Zero-point isotope shift between ²³Na¹²⁸Te and ²³Na¹³⁰Te

The ²Π state of ²³Na¹²⁸Te, not rotating and with electron spin ignored, is modelled in cm⁻¹ on the whole line by

H = −0.8139398 d²/dx² + V, V = 16580y² − 700y³ + 2200y⁴ − 300y⁵, y = 1 − e⁻ˣ < 1.

Here x = 0.97(r − 2.819) for a bond length r in Å, and the reduced mass 19.48712 u gives the kinetic coefficient K = 0.8139398. V was fitted to CCSD(T)/def2-TZVPP energies from 2.50 to 3.28 Å (rms error 1 cm⁻¹ about its unrounded minimum) and made to keep a single well outside that range; the rounded numbers define H.

For ²³Na¹³⁰Te (reduced mass 19.53298 u) V is the same and K = 0.8120289. With E(K) the lowest eigenvalue, bound Δ = E(0.8139398) − E(0.8120289), and the rms spread of r in ²³Na¹²⁸Te. All claims are about this model, not about experiment.

Bounds, including derived ones and any figure marked "at least", are rounded outwards (lower ones down, upper ones up). Percentages of Δ come from the printed bounds, and ⟨V⟩ is the printed upper bound less the kinetic energy.

Sturm's theorem gives V ≥ 16535(y − 6×10⁻⁵)² − 0.018, a Morse curve, so at each K used below

E(K) ≥ 0.99994√(16535K) − K/4 − 0.018.

This is 115.782 for ²³Na¹²⁸Te and 115.646 for ²³Na¹³⁰Te. The state exp(−px − be⁻ˣ) has kinetic energy Kp/2. For ²³Na¹²⁸Te, p = 142.47 and b = 143 give 57.981002 and ⟨V⟩ ≈ 58.055367, so E ≤ 116.036369, with energy variance 0.1741. For ²³Na¹³⁰Te, p = 142.47 and b = 143 give 57.844879 and ⟨V⟩ ≈ 58.055367, so E ≤ 115.900246, with energy variance 0.1908. From V ≥ 16500y², the next levels are at least 345.8 and 345.4. Temple's inequality subtracts 0.1741/229.76 and 0.1908/229.50, leaving the lower bounds 116.035610 and 115.899413.

Subtracting gives −0.12 ≤ Δ ≤ 0.40 with the Morse bound, which does not even fix the sign. But H is linear in K, so E(K) is concave, and the slope Δ/0.0019109 lies between those of chords reaching a distance h further out on either side, to fictitious masses. Errors in E are then multiplied by 0.0019109/h, while curvature costs more as h grows. With h = 0.1, the Morse formula gives E(0.9139398) ≥ 122.676 and E(0.7120289) ≥ 108.302, so

(122.676 − 116.036369)/0.1 ≤ Δ/0.0019109 ≤ (115.900246 − 108.302)/0.1, or 0.126 ≤ Δ ≤ 0.146.

The table repeats this with three grades of bound on E, each also calculated at the fictitious masses. The last multiplies the trial state by a sextic in y (5 ms per mass), which gives [116.0361252, 116.0361253] and [115.8999909, 115.8999910] for the two real ones.

Δ from | Morse | Temple | Temple, 7 functions
subtraction | [−0.12, 0.40] | [0.1353, 0.1370] | [0.1361342, 0.1361344]
h = 0.4 | [0.120, 0.160] | [0.122, 0.160] | [0.122, 0.160]
h = 0.1 | [0.126, 0.146] | [0.1320, 0.1408] | [0.1321, 0.1407]
h = 0.03 | [0.118, 0.154] | [0.1347, 0.1376] | [0.1348, 0.1375]
h = 0.008 | [0.07, 0.20] | [0.1355, 0.1368] | [0.13572, 0.13656]
h = 0.002 | [−0.11, 0.38] | [0.1352, 0.1371] | [0.13597, 0.13630]

With the Morse bound, chords at h = 0.1 narrow the width from 382% of Δ to 15%. With Temple's, chords at h = 0.008 narrow the width from 1.2% of Δ to 0.95%. With 7 functions, subtraction (0.00015% of Δ) beats the best chords (0.24%, at h = 0.002). The table's best ends give 0.1361342 ≤ Δ ≤ 0.1361344 cm⁻¹. The harmonic rule √16580·(√0.8139398 − √0.8120289) = 0.136445 is too high by at least 0.00031; less the Morse term 0.0019109/4 it is 0.135967, too low by at least 0.00016.

The slope dE/dK is ⟨−d²/dx²⟩. Chords to K = 0.8139398 ± 0.0008, with 11 functions, put it between 71.181 and 71.217, so Heisenberg's inequality gives Var x ≥ 1/(4·71.217). In the other direction, the sum rule Σₙ(Eₙ − E₀)|x₀ₙ|² = 0.8139398 gives Var x ≤ 0.8139398/(E₁ − E₀). From V ≥ 16600(y − 0.0004)² − 1, E₂ ≥ 574, and Lehmann's method with 10 functions proves E₁ − E₀ ≥ 230.922. Dividing by the scale 0.97 Å⁻¹, the rms spread of r in ²³Na¹²⁸Te lies in [6.108, 6.121] pm. A grid solution has 6.115 pm, with 0.38% of the sum rule beyond n = 1 (both uncertified). The harmonic value 6.10190 pm is too low by at least 0.0060 pm.

Gaps and ratios use the printed bounds unless stated. Intermediate decimals and uncertified values are each rounded from full precision, but the Morse term is subtracted from the harmonic rule as printed.